Spectral gap of a quantum graph with 14 vertices and 19 wires

The wires are AC, AK, BG, BJ, CF, DE, DH, EK, EL, FI, GH, IJ, IL of length 1; AB, CD, FG, HK, JM, LN of length 2. The Hamiltonian is −d²/dx², with ψ continuous and outgoing slopes that add up to zero at each vertex, so λ₁ = 0. Bound the gap λ₂. Then enclose the next levels.

Bounds are rounded outwards (lower ones down, upper ones up). Percentages and ratios come from the printed bounds.

Cutting JM or LN disconnects the graph, so rearrangement compares it only with an interval of the same length 25 (Nicaise): λ₂ ≥ π²/625 ≥ 0.0157.

From above, take ψ linear on each wire, with A = −1, B = 2, C = −1, D = −2, E = −2, F = 0, G = 0, H = −2, I = 1, J = 4, K = −2, L = −1, M = 9, N = −2.

wire | ℓ | ∫ψ′² | ∫ψ | ∫ψ²
AB | 2 | 9/2 | 1 | 2
AC | 1 | 0 | −1 | 1
AK | 1 | 1 | −3/2 | 7/3
BG | 1 | 4 | 1 | 4/3
BJ | 1 | 4 | 3 | 28/3
CD | 2 | 1/2 | −3 | 14/3
CF | 1 | 1 | −1/2 | 1/3
DE | 1 | 0 | −2 | 4
DH | 1 | 0 | −2 | 4
EK | 1 | 0 | −2 | 4
EL | 1 | 1 | −3/2 | 7/3
FG | 2 | 0 | 0 | 0
FI | 1 | 1 | 1/2 | 1/3
GH | 1 | 4 | −1 | 4/3
HK | 2 | 0 | −4 | 8
IJ | 1 | 9 | 5/2 | 7
IL | 1 | 4 | 0 | 1/3
JM | 2 | 25/2 | 13 | 266/3
LN | 2 | 1/2 | −3 | 14/3
all | 25 | 47 | −1/2 | 437/3

With its mean removed, λ₂ ≤ 47/(437/3 − (−1/2)²/25) = 14100/43697 ≤ 0.3227.

On all such functions, ∫ψ′² − 0.3∫ψ² has the diagonal (2.1, 2.1, 2.1, 2.1, 2.7, 2.1, 2.1, 2.1, 2.7, 2.1, 2.1, 2.1, 0.3, 0.3) and the off-diagonals −1.05 for ℓ = 1 and −0.6 for ℓ = 2. Of its pivots 2.10, 1.93, 1.53, 1.86, 2.11, 1.26, 1.09, −0.209, 5.87, 3.62, 2.47, 1.62, 0.036, 0.071, one is negative, so these functions' gap exceeds 0.3. The rest of a general ψ vanishes at the vertices, adds its energy without a cross term, and costs at least π²/4. By Cauchy–Schwarz, 1/λ₂ ≤ 1/0.3 + 4/π², so λ₂ ≥ 0.2674. Dividing the wires into equal elements, the same two arguments give:

length | nodes | lower | upper | width/upper | time
1 | 20 | 0.2912 | 0.3001 | 3.0% | 1 ms
1/2 | 45 | 0.2924 | 0.2947 | 0.78% | 2 ms
1/4 | 95 | 0.29275 | 0.29330 | 0.19% | 6 ms
1/8 | 195 | 0.29282 | 0.29297 | 0.051% | 20 ms

On a wire of length ℓ, a solution of energy k² is fixed by its end values, which allows an exact count. The number of levels below k² is Σ⌊kℓ/π⌋ plus the number of negative Gaussian pivots of the vertex matrix with diagonal Σ cot kℓ and off-diagonals −1/sin kℓ.

Here every kℓ is below π, so only the pivots count.

k | pivots, A to N | count
0.54115 | 3.86, 3.53, 2.79, 3.40, 3.88, 2.27, 1.90, −0.710, 8.12, 5.72, 4.32, 2.93, 0.0076, 0.00049 | 1
0.54116 | 3.86, 3.53, 2.79, 3.40, 3.88, 2.27, 1.90, −0.711, 8.12, 5.72, 4.32, 2.93, 0.0076, −5.8×10⁻⁵ | 2

The count alone gives 0.292843 ≤ λ₂ ≤ 0.292855, and its lower bound is 19 times the first one.

The same count encloses the next levels, here beside Friedlander's lower bound (nπ/50)² and the levels ((n − 1)π/25)² of an interval, which are no bound in general.

n | Friedlander | interval | lower | upper
3 | 0.0355 | 0.0632 | 0.3210 | 0.3212
4 | 0.0631 | 0.142 | 0.6619 | 0.6620
5 | 0.0986 | 0.253 | 0.8123 | 0.8124
6 | 0.142 | 0.395 | 0.8420 | 0.8421
7 | 0.193 | 0.568 | 1.154 | 1.155
8 | 0.252 | 0.774 | 1.301 | 1.302
9 | 0.319 | 1.01 | 1.811 | 1.812
10 | 0.394 | 1.28 | 2.467 | 2.468
11 | 0.477 | 1.58 | 2.803 | 2.805
12 | 0.568 | 1.91 | 3.161 | 3.163